Anisotropic chiral Rabi model with a Stark term, a Kerr term and a cross-Kerr term: third level of a sector

A doublet (σz = ±1, σ₊ = σ₋† = |↑⟩⟨↓|) couples to untruncated oscillators a and b. In units of a's quantum,
H = a†a + b†b + 0.5σz + 0.25σz a†a + 0.05a†²a² + 0.1a†a b†b + (aσ₊ + a†σ₋) + 0.2(b†σ₊ + bσ₋).
Enclose the third-lowest eigenvalue E among the states that H connects to |0,0,↑⟩ (no quanta in a, none in b).

Bounds are rounded outwards (lower ones down, upper ones up). Gaps come from the printed numbers.

bσ₋ annihilates |0,0,↑⟩, and a†σ₋ and b†σ₊ alternately generate |0,0,↑⟩, |1,0,↓⟩, |1,1,↑⟩, |2,1,↓⟩, |2,2,↑⟩, …. In this chain d(n) = ⟨n|H|n⟩ and β(n) = ⟨n−1|H|n⟩², counting sites from 0.
|j,j,↑⟩: d(2j) = j + j + 0.5 + 0.25j + 0.05j(j−1) + 0.1j² = 0.15j² + 2.2j + 0.5, β(2j) = 0.04j.
|j+1,j,↓⟩: d(2j+1) = (j+1) + j − 0.5 − 0.25(j+1) + 0.05j(j+1) + 0.1j(j+1) = 0.15j² + 1.9j + 0.25, β(2j+1) = j+1.
Thus d = 0.5, 0.25, 2.85, 2.3, 5.5, 4.65, 8.45, 7.3, … and β = 0, 1, 0.04, 2, 0.08, 3, 0.12, 4, ….

For any weight q > 0, a link can lower the energy by at most qψ(n)² + (β/q)ψ(n−1)², by a completed square. So H ≥ diag R, with R(n) = d(n) − q(n) − β(n+1)/q(n+1) and q(0) = 0. For the tail, q(2j) = 0.32j and q(2j+1) = 0.32(j+1) give
R(2j) = 0.15j² + 2.2j + 0.5 − 0.32j − 3.125 = 0.15j² + 1.88j − 2.625,
R(2j+1) = 0.15j² + 1.9j + 0.25 − 0.32(j+1) − 0.125 = 0.15j² + 1.58j − 0.195.
Beyond site 5, R(n) ≥ R(6) = 4.365 ≥ x = 1.403, so there the pivots of H − x, eliminated inwards by p(n) = d(n) − x − β(n+1)/p(n+1), are at least q(n). From q(6) = 0.96, rounding down:
p(5): 3.247 − 0.12/0.96 → 3.122
p(4): 4.097 − 3/3.122 → 3.136
p(3): 0.897 − 0.08/3.136 → 0.871
p(2): 1.447 − 2/0.871 → −0.85
p(1): −1.153 + 0.04/0.85 → −1.106
p(0): −0.903 + 1/1.106 → 0.001
With two negative pivots, Sylvester's law of inertia allows at most two levels below x, so E ≥ 1.403.

Cutting the chain after site 5 can only raise each level (Ritz). At x = 1.405, rounding up:
p(5): 3.245 → 3.245
p(4): 4.095 − 3/3.245 → 3.171
p(3): 0.895 − 0.08/3.171 → 0.87
p(2): 1.445 − 2/0.87 → −0.853
p(1): −1.155 + 0.04/0.853 → −1.108
p(0): −0.905 + 1/1.108 → −0.002
Three are negative, so E < 1.405.

Likewise, with more digits and enough sites to converge, for levels 1 to 4:
level | uncoupled | lower | upper
1 | 0.25 | −0.6409 | −0.6408
2 | 0.5 | 1.1009 | 1.1010
3 | 2.3 | 1.4036 | 1.4037
4 | 2.85 | 3.2662 | 3.2663
Levels 2 and 3 stay at least 0.302 apart.

Levels 2 to 4 have the mean spacing D ≈ 1.08. Each row is a separate certificate, whose pivots keep more digits than the worked ones.
last site kept | lower (pivots) | upper (chain cut there) | gap/D | time
2 | 1.39 | 2.87 | 1.4 | 3 ms
3 | 1.3985 | 1.4053 | 0.0063 | 3 ms
4 | 1.4005 | 1.4041 | 0.0033 | 4 ms
5 | 1.403656 | 1.403675 | 1.8e-5 | 4 ms
6 | 1.4036700 | 1.4036719 | 1.8e-6 | 4 ms
7 | 1.4036716326 | 1.4036716387 | 5.6e-9 | 4 ms

The uncertified eigenvector's largest weights are 50.4% on |0,0,↑⟩, 41.2% on |1,0,↓⟩ and 6.0% on |2,1,↓⟩, with ⟨a†a⟩ ≈ 0.556, ⟨b†b⟩ ≈ 0.0842 and ⟨σz⟩ ≈ 0.056.